Ground-state bootstrap of two coupled Kerr oscillators with one- and three-photon driving

Bosonic modes a and b have, with no cut-off on the number of quanta,
  H = a†²a² − 2a†a − 0.5(a†³ + a³) + 2b†²b² − b†b − 0.25(b† + b) + (a†b + b†a).
Bound its lowest eigenvalue E₀ on both sides.

Bounds, including derived ones, are rounded outwards (lower ones down, upper ones up). Widths and growth factors come from the printed numbers.

Means are taken in a ground state, averaged over complex conjugation, so they are real. The equations of motion are
  [a, H] = 2a†a² − 1.5a†² − 2a + b
  [b, H] = 4b†b² + a − b − 0.25
Stationarity, ⟨[O, H]⟩ = 0, gives
  O = a: 2⟨a†a²⟩ − 1.5⟨a²⟩ − 2⟨a⟩ + ⟨b⟩ = 0
  O = b: 4⟨b†b²⟩ + ⟨a⟩ − ⟨b⟩ − 0.25 = 0
  O = a²: 4⟨a†a³⟩ − 3⟨a†a²⟩ − 2⟨a²⟩ + 2⟨ab⟩ − 3⟨a⟩ = 0
  O = a†b: −2⟨a†b†a²⟩ + 4⟨b†²ab⟩ + 1.5⟨a²b⟩ + ⟨a†a⟩ + ⟨b†a⟩ − ⟨b†b⟩ − 0.25⟨a⟩ = 0
  O = ab: 2⟨a†a²b⟩ + 4⟨b†ab²⟩ − 1.5⟨b†a²⟩ + ⟨a²⟩ − 3⟨ab⟩ + ⟨b²⟩ − 0.25⟨a⟩ = 0
No operator lowers the ground energy, so ⟨O†[H, O]⟩ ≥ 0:
  O = a: −2⟨a†²a²⟩ + 1.5⟨a³⟩ + 2⟨a†a⟩ − ⟨b†a⟩ ≥ 0
  O = a†: 2⟨a†²a²⟩ − 1.5⟨a³⟩ + 2⟨a†a⟩ + ⟨b†a⟩ − 2 ≥ 0
  O = b: −4⟨b†²b²⟩ − ⟨b†a⟩ + ⟨b†b⟩ + 0.25⟨b⟩ ≥ 0
  O = b†: 4⟨b†²b²⟩ + ⟨b†a⟩ + 7⟨b†b⟩ − 0.25⟨b⟩ − 1 ≥ 0
  O = a†a: 4.5⟨a³⟩ − ⟨b†a⟩ ≥ 0
  O = a†b: 2⟨a†²b†a²b⟩ − 4⟨a†b†²ab²⟩ − 1.5⟨b†a³b⟩ − ⟨a†b†a²⟩ + 3⟨a†b†ab⟩ + ⟨b†²ab⟩ − 4⟨b†²b²⟩ + 0.25⟨a†ab⟩ − ⟨b†a⟩ − ⟨b†b⟩ + 0.25⟨b⟩ ≥ 0

For a short certificate, H equals −9.8 + v†Gv, where the positive pivots of G's Gaussian elimination show that it is a sum of squares:
  v = (a², b†b, a†a, b, a, b†, a†, 1), G = [0.391, 0, 0, 0, 0.011, 0, −0.5, 0.014; 0, 2, 0, 0.179, 0.094, −0.179, −0.094, −2.33; 0, 0, 0.609, −0.033, −0.034, 0.033, 0.023, −1.93; 0, 0.179, −0.033, 1.6286, 0.984, 0, 0, −0.17; 0.011, 0.094, −0.034, 0.984, 0.599, 0, −0.014, −0.041; 0, −0.179, 0.033, 0, 0, 0.0314, 0.016, 0.099; −0.5, −0.094, 0.023, 0, −0.014, 0.016, 0.652, 0.018; 0.014, −2.33, −1.93, −0.17, −0.041, 0.099, 0.018, 9.1166], pivots ≈ 0.39, 2.0, 0.61, 1.6, 0.0037, 0.013, 0.0044, 0.28
So E₀ ≥ −9.8.

By themselves, squares O†O with O above degree 2 add nothing, since their leading terms can't cancel. They count in the rows that impose both ⟨O†O⟩ ≥ 0 and ⟨O†[H, O]⟩ ≥ 0. The table has the least and greatest ⟨H⟩ that the constraints allow, for all O up to a degree, from exactly checked semidefinite duals. The width between them is relative to 1.02, the best upper bound's gain over the best coherent state, whose energy is about −5.311.

constraints | free moments | lower | upper | width | seconds
squares only | 37 | −7.957 | none | — | 0.03
both, degree 2 | 55 | −7.956 | −1.366 | 6.5 | 0.1
both, degree 3 | 129 | −6.561 | −3.637 | 2.9 | 2
both, degree 4 | 241 | −6.32851 | −5.639 | 0.68 | 29

A trial state with 30 oscillator states a mode gives E₀ ≤ −6.32828. With constraints left out at degree 3, each bound's distance from the opposite end of the best interval, [−6.32851, −6.32828], grows by the factor in brackets:

restriction | lower | upper
O above degree 2 only annihilates | −7.381 (×4.5) | −1.658 (×1.7)
O above degree 2 has at most one creation operator | −7.115 (×3.4) | −1.677 (×1.7)
no O above degree 2 mixes modes | −6.793 (×2.0) | −2.299 (×1.5)
⟨O†[H, O]⟩ ≥ 0 only to degree 2, stationarity kept | −6.592 (×1.1) | −1.688 (×1.7)
⟨O†O⟩ only to degree 2 | −7.949 (×7.0) | −3.151 (×1.2)

With ⟨H⟩ at most the trial state's energy, the constraints bound other means, beside uncertified values.

mean of | certified at degree 3 | an optimum with squares only
a†a | [2.11, 2.71] | 3.02
b†b | [0.89, 1.17] | 1.04
a†²a² | [3.9, 6.2] | 6.51
a† + a | [−1.8, 0.8] | −0.37
a†² + a² | [−2.2, 1.2] | −0.33
a†b + b†a | [−3.03, −2.30] | −2.97
a†b† + ab | [−0.8, 1.1] | 0.020
a†b†ab | [1.7, 2.9] | 2.88

The best coherent state, rounded to a = −0.8 + 1.3i and b = 0.5 − 0.7i, gives E₀ ≤ −5.289. On the Fock states |1, 1⟩, |1, 2⟩, |2, 1⟩, |3, 0⟩, |5, 1⟩,
  H = [−3, −0.25√2, 0, 0, 0; −0.25√2, 0, 2, 0, 0; 0, 2, −3, √3, −√15; 0, 0, √3, 0, 0; 0, 0, −√15, 0, 9],
and the vector (−0.06, −0.38, 1, −0.32, 0.27) gives E₀ ≤ −5.35. The ratio ⟨a†²a²⟩/⟨a†a⟩² is in [0.53, 1.40], which doesn't decide between bunching and antibunching.